Lowest level of a polyomino of 17 squares with free, attractive and hard walls

· · · A · ·
· · · B · ·
C · D E F ·
G H I J K ·
L M N O P Q

In the union of these 17 unit squares, a particle has the energy ∫|∇ψ|² + ∮αψ², so that ∂ψ/∂n + αψ = 0 on the boundary. Here α = ∞ (hard, ψ = 0) along the top of A; α = −1 along the right of C and the top of C; and α = 0 (free, or Neumann) on every other wall. Bound the lowest eigenvalue λ, in the continuum, and decide its sign. Where is the coarse lower bound's slack?

Bounds are rounded outwards (lower ones down, upper ones up). Gaps come from the printed numbers.

Along a straight run of squares, the energy per unit probability is at least the lowest level of an interval with the same length and end coefficients.

direction | runs | length | α at the ends | level ≥
along x | A, B | 1 | 0, 0 | 0
along x | C | 1 | −1, 0 | −1.440
along x | DEF | 3 | 0, 0 | 0
along x | GHIJK | 5 | 0, 0 | 0
along x | LMNOPQ | 6 | 0, 0 | 0
along y | ABEJO | 5 | 0, ∞ | 0.098
along y | CGL | 3 | −1, 0 | −1.010
along y | DIN, FKP | 3 | 0, 0 | 0
along y | HM | 2 | 0, 0 | 0
along y | Q | 1 | 0, 0 | 0

No square's two runs are cheaper than C's, so slicing gives λ ≥ −2.45.

From above, try a piecewise bilinear ψ with these corner values:

 ·  ·  ·  0  0  ·  ·
 ·  ·  ·  0  0  ·  ·
 9 17  0  0  0  0  ·
 3  3  0  0  0  0  ·
 1  0  0  0  0  0  0
 0  0  0  0  0  0  0

Summed over A to Q, ∫|∇ψ|² = (0 + 0 + 760 + 0 + 0 + 0 + 40 + 36 + 0 + 0 + 0 + 4 + 0 + 0 + 0 + 0 + 0)/6 = 140 and ∫ψ² = (0 + 0 + 2668 + 0 + 0 + 0 + 130 + 36 + 0 + 0 + 0 + 4 + 0 + 0 + 0 + 0 + 0)/36 = 473/6. The integral of ψ² is 872/3 where α = −1. So λ ≤ −904/473 ≤ −1.911.

Hersch's method gives each shared edge its own number p, and adds p∫ψ² over that edge to the energy on one side and −p∫ψ² on the other, which changes nothing in total. Each square then separates into intervals with these Robin coefficients at their ends (α at walls), and λ is at least the lowest square's level. The table gives each interval's two coefficients and its ground state, with rounded constants and coordinates measured within the square, and adds up the exact levels, each rounded down.

square | x ends: ground state | y ends: ground state | level ≥
A | (0, 0): 1 | (−1.6, ∞): sinh(1.43(1−y)) | −2.031
B | (0, 0): 1 | (−1.5, 1.6): sinh(1.49(1−y) + 1.7) | −2.235
C | (0, −1): cosh(1.20x) | (1.8, −1): sinh(0.893y + 0.54) | −1.440 − 0.798 = −2.238
D | (0, 1.6): cos(1.01x) | (−1.7, 0): cosh(1.80(1−y)) | 1.016 − 3.227 = −2.211
E | (−1.6, 1.1): cosh(1.62(1−x) + 0.82) | (−0.3, 1.5): sin(0.728(1−y) + 0.45) | −2.638 + 0.530 = −2.108
F | (−1.1, 0): cosh(1.28(1−x)) | (−0.4, 0): cosh(0.678(1−y)) | −1.647 − 0.460 = −2.107
G | (0, 1.7): cos(1.03x) | (1.5, −1.8): cosh(1.81y + 1.2) | 1.055 − 3.273 = −2.218
H | (−1.7, 1.9): sinh(1.69(1−x) + 1.4) | (1.3, 0): cos(0.943(1−y)) | −2.868 + 0.889 = −1.979
I | (−1.9, 1.5): cosh(1.91(1−x) + 1.1) | (0.4, 1.7): cos(1.25y − 0.31) | −3.649 + 1.557 = −2.092
J | (−1.5, 1.4): cosh(1.51(1−x) + 1.7) | (−0.2, 0.3): sin(0.197(1−y) + 0.58) | −2.267 + 0.038 = −2.229
K | (−1.4, 0): cosh(1.54(1−x)) | (−0.1, 0.4): cos(0.486y + 0.20) | −2.360 + 0.236 = −2.124
L | (0, 0.5): cos(0.653x) | (0, −1.5): cosh(1.62y) | 0.426 − 2.631 = −2.205
M | (−0.5, 1.3): sin(0.344(1−x) + 0.26) | (0, −1.3): cosh(1.45y) | 0.118 − 2.106 = −1.988
N | (−1.3, 1.5): sinh(1.28(1−x) + 1.3) | (0, −0.4): cosh(0.678y) | −1.651 − 0.460 = −2.111
O | (−1.5, 1.5): exp(−1.5x) | (0, 0.2): cos(0.433y) | −2.250 + 0.187 = −2.063
P | (−1.5, 1.3): cosh(1.51(1−x) + 1.3) | (0, 0.1): cos(0.311y) | −2.284 + 0.096 = −2.188
Q | (−1.3, 0): cosh(1.45(1−x)) | (0, 0): 1 | −2.106

Hence λ ≥ −2.238, set by C. Subdividing tightens this. Each row below uses the optimal p on its grid for the lower bound, and Rayleigh–Ritz with piecewise biquadratic functions for the upper one. The best trial state's kinetic energy is 2.01. Graded parts grow as 1:3:5:… from both ends.

parts per side | numbers p | functions | lower | upper | gap/kinetic energy | time
1 | 22 | 90 | −2.235 | −2.148 | 4.3% | 6 ms
2 equal | 112 | 316 | −2.204 | −2.165 | 1.9% | 10 ms
4 graded | 496 | 1176 | −2.184 | −2.172 | 0.60% | 40 ms
8 graded | 2080 | 4528 | −2.1771 | −2.1743 | 0.14% | 0.3 s
16 graded | 8512 | 17760 | −2.17524 | −2.17452 | 0.036% | 1.1 s

The attraction pulls λ below zero, which the bilinear trial state is the first to prove.

With undivided squares, the best p makes all 17 levels equal, and their Lagrange multipliers act as probabilities. On the best trial state the 17 inequalities have a total slack of −2.17452 − (−2.235) ≈ 0.060. The shares, uncertified, are:

square | multiplier | trial probability | slack
C | 94.0% | 94.3% | 41.1%
G | 5.2% | 4.6% | 37.8%
H | 0.5% | 0.8% | 20.8%
the other 14 together | 0.3% | 0.3% | 0.3%